The order of the low levels of Li₃⁷⁺ (isosceles triangle with apex angle 90°, R = 0.5 bohr)

Two electrons move in the continuum around fixed nuclei: Li(1) and Li(3) are each a distance R from Li(2), at an angle of 90°, where R = 0.5. In atomic units Ĥ = h₁ + h₂ + 1/r₁₂, with h = −∇²/2 − 3/r_Li(1) − 3/r_Li(2) − 3/r_Li(3). Energies omit the nuclear repulsion, 2·9/0.5 + 9/0.7071 ≈ 48.728. The point group is C2v, with Li(1) at (0, 0.35, −0.12), Li(2) at (0, 0, 0.24) and Li(3) at (0, −0.35, −0.12). Levels are numbered 1¹A₁, 2¹A₁, … in each sector. How much of their order can be proved?

Bounds are rounded outwards (lower ones down, upper ones up). Gaps come from the printed numbers.

The states of h below −1.89 are counted by the eigenvalues above 1 of its Birman–Schwinger kernel. Expanding that in 1950 Sturmians, with a bound on the rest, shows that eigenvalue number 31 is at most 0.956, so there are only 30: 13×a₁ + 7×b₂ + 7×b₁ + 3×a₂. Gaussian orbitals |i⟩ approximate those, and 4×a₁ + 2×b₂ + a₂ + 2×b₁ more allow for correlation. Bounds on their residuals prove h ≥ Σ eᵢ|i⟩⟨i| − 1.89(1 − P), where P projects on all 39. These are the main ones used below, with their radius about the centre of charge, their mean inverse distance from each kind of centre (which shows where they sit) and their e:

orbital | √⟨r²⟩ | ⟨1/r_Li(1)⟩ | ⟨1/r_Li(2)⟩ | e
1a₁ | 0.432 | 2.48 | 3.17 | −17.215
1b₂ | 0.617 | 2.54 | 1.78 | −11.042
2a₁ | 0.676 | 1.77 | 2.35 | −9.290
1b₁ | 0.801 | 1.42 | 1.54 | −7.789
3a₁ | 1.1 | 1.12 | 1.31 | −6.379
4a₁ | 1.2 | 1.22 | 1.09 | −4.954
2b₂ | 1.3 | 1.07 | 1.05 | −4.767
3b₂ | 1.5 | 0.97 | 0.87 | −4.475
1a₂ | 1.3 | 0.99 | 0.95 | −4.469
5a₁ | 1.4 | 0.89 | 0.94 | −4.260
2b₁ | 1.3 | 0.88 | 0.93 | −4.246
6a₁ | 1.6 | 0.82 | 0.95 | −4.144

Without repulsion a configuration has its bare energy, the sum of its e. A state with an electron outside P is only known to lie above −17.215 − 1.89 = −19.105, a ceiling on every bound from these orbitals. Bazley's projection restores part of the repulsion: by Cauchy–Schwarz, 1/r₁₂ is at least the operator that is (Q r₁₂ Q)⁻¹ on a set Q of configurations and 0 elsewhere, so that replacement lowers every level. Here Q holds all 1521 products, and the true Ĥ in the same space gives upper bounds (32 s). Each gap is relative to the level's distance below the one-electron ion at −17.207.

level | leading configuration (uncertified) | its bare energy | lower | upper | gap
1¹A₁ | (1a₁)² 99% | −17.215 − 17.215 = −34.430 | −32.303 | −32.156 | 0.98%
1³B₂ | 1a₁ 1b₂ over 99% | −17.215 − 11.042 = −28.257 | −26.872 | −26.829 | 0.45%
1¹B₂ | 1a₁ 1b₂ 98% | −17.215 − 11.042 = −28.257 | −26.244 | −26.068 | 2.0%
1³A₁ | 1a₁ 2a₁ over 99% | −17.215 − 9.290 = −26.505 | −25.136 | −25.099 | 0.47%
2¹A₁ | 1a₁ 2a₁ 98% | −17.215 − 9.290 = −26.505 | −24.689 | −24.547 | 1.9%
1³B₁ | 1a₁ 1b₁ 99% | −17.215 − 7.789 = −25.004 | −23.751 | −23.719 | 0.49%
1¹B₁ | 1a₁ 1b₁ 98% | −17.215 − 7.789 = −25.004 | −23.524 | −23.438 | 1.4%
2³A₁ | 1a₁ 3a₁ 99% | −17.215 − 6.379 = −23.594 | −22.606 | −22.584 | 0.41%
3¹A₁ | 1a₁ 3a₁ 97% | −17.215 − 6.379 = −23.594 | −22.461 | −22.392 | 1.3%
4¹A₁ | 1a₁ 4a₁ 89% | −17.215 − 4.954 = −22.169 | −21.214 | −21.158 | 1.4%
3³A₁ | 1a₁ 4a₁ 97% | −17.215 − 4.954 = −22.169 | −21.207 | −21.157 | 1.3%
2³B₂ | 1a₁ 2b₂ 87% | −17.215 − 4.767 = −21.982 | −21.091 | −21.053 | 0.99%
2¹B₂ | 1a₁ 2b₂ 93% | −17.215 − 4.767 = −21.982 | −21.062 | −21.007 | 1.4%
3³B₂ | 1a₁ 3b₂ 87% | −17.215 − 4.475 = −21.690 | −20.885 | −20.848 | 1.0%
3¹B₂ | 1a₁ 3b₂ 93% | −17.215 − 4.475 = −21.690 | −20.843 | −20.785 | 1.6%
1³A₂ | 1a₁ 1a₂ 98% | −17.215 − 4.469 = −21.684 | −20.811 | −20.770 | 1.2%
1¹A₂ | 1a₁ 1a₂ 97% | −17.215 − 4.469 = −21.684 | −20.800 | −20.751 | 1.4%
4³A₁ | 1a₁ 5a₁ 74% | −17.215 − 4.260 = −21.475 | −20.661 | −20.626 | 1.0%
5¹A₁ | 1a₁ 5a₁ 97% | −17.215 − 4.260 = −21.475 | −20.638 | −20.588 | 1.5%
2³B₁ | 1a₁ 2b₁ 98% | −17.215 − 4.246 = −21.461 | −20.632 | −20.596 | 1.1%
2¹B₁ | 1a₁ 2b₁ 97% | −17.215 − 4.246 = −21.461 | −20.623 | −20.581 | 1.2%
5³A₁ | 1a₁ 6a₁ 74% | −17.215 − 4.144 = −21.359 | −20.603 | −20.569 | 1.0%

The same calculation puts every other level at −20.563 or above, so exactly 11·1 + 11·3 = 44 states lie lower, counting each level's spin and spatial degeneracy. The proved order is 1¹A₁ < 1³B₂ < 1¹B₂ < 1³A₁ < 2¹A₁ < 1³B₁ < 1¹B₁ < 2³A₁ < 3¹A₁ < {4¹A₁, 3³A₁} < {2³B₂, 2¹B₂} < 3³B₂ < {3¹B₂, 1³A₂, 1¹A₂} < {4³A₁, 5¹A₁, 2³B₁, 2¹B₁, 5³A₁}, with chains of overlapping enclosures in braces. Within braces, 4³A₁ lies below 2¹B₁ and 5³A₁.

Separate Temple–Lehmann bounds with correlated Gaussians narrow 1¹A₁ to [−32.1638020, −32.1637842], 1³B₂ to [−26.8311380, −26.8310939], 1¹B₂ to [−26.0797171, −26.0796455], 2³B₂ to [−21.0642, −21.0601] and 3³B₂ to [−20.8600, −20.8555].

Where one configuration makes up at least half of both a triplet and a singlet of the same symmetry, the best of these enclosures test Hund's rule. The means are those of the pure configuration in each spin:

configuration | levels | ⟨r₁₂⟩ | ⟨1/r₁₂⟩ | singlet − triplet | lower level
1a₁ 1b₂ | 1³B₂, 1¹B₂ | 0.803, 0.584 | 1.43, 2.28 | [0.7513768, 0.7514925] | triplet
1a₁ 2a₁ | 1³A₁, 2¹A₁ | 0.817, 0.656 | 1.42, 2.07 | [0.410, 0.589] | triplet
1a₁ 1b₁ | 1³B₁, 1¹B₁ | 0.894, 0.787 | 1.31, 1.65 | [0.195, 0.313] | triplet
1a₁ 3a₁ | 2³A₁, 3¹A₁ | 1.13, 1.10 | 1.03, 1.26 | [0.123, 0.214] | triplet
1a₁ 4a₁ | 3³A₁, 4¹A₁ | 1.15, 1.14 | 1.04, 1.14 | [−0.057, 0.049] | undecided
1a₁ 2b₂ | 2³B₂, 2¹B₂ | 1.22, 1.22 | 0.977, 1.05 | [−0.0019, 0.0572] | undecided
1a₁ 3b₂ | 3³B₂, 3¹B₂ | 1.44, 1.43 | 0.837, 0.929 | [0.0125, 0.0750] | triplet
1a₁ 1a₂ | 1³A₂, 1¹A₂ | 1.25, 1.25 | 0.943, 0.985 | [−0.030, 0.060] | undecided
1a₁ 5a₁ | 4³A₁, 5¹A₁ | 1.33, 1.33 | 0.888, 0.928 | [−0.012, 0.073] | undecided
1a₁ 2b₁ | 2³B₁, 2¹B₁ | 1.32, 1.31 | 0.892, 0.921 | [−0.027, 0.051] | undecided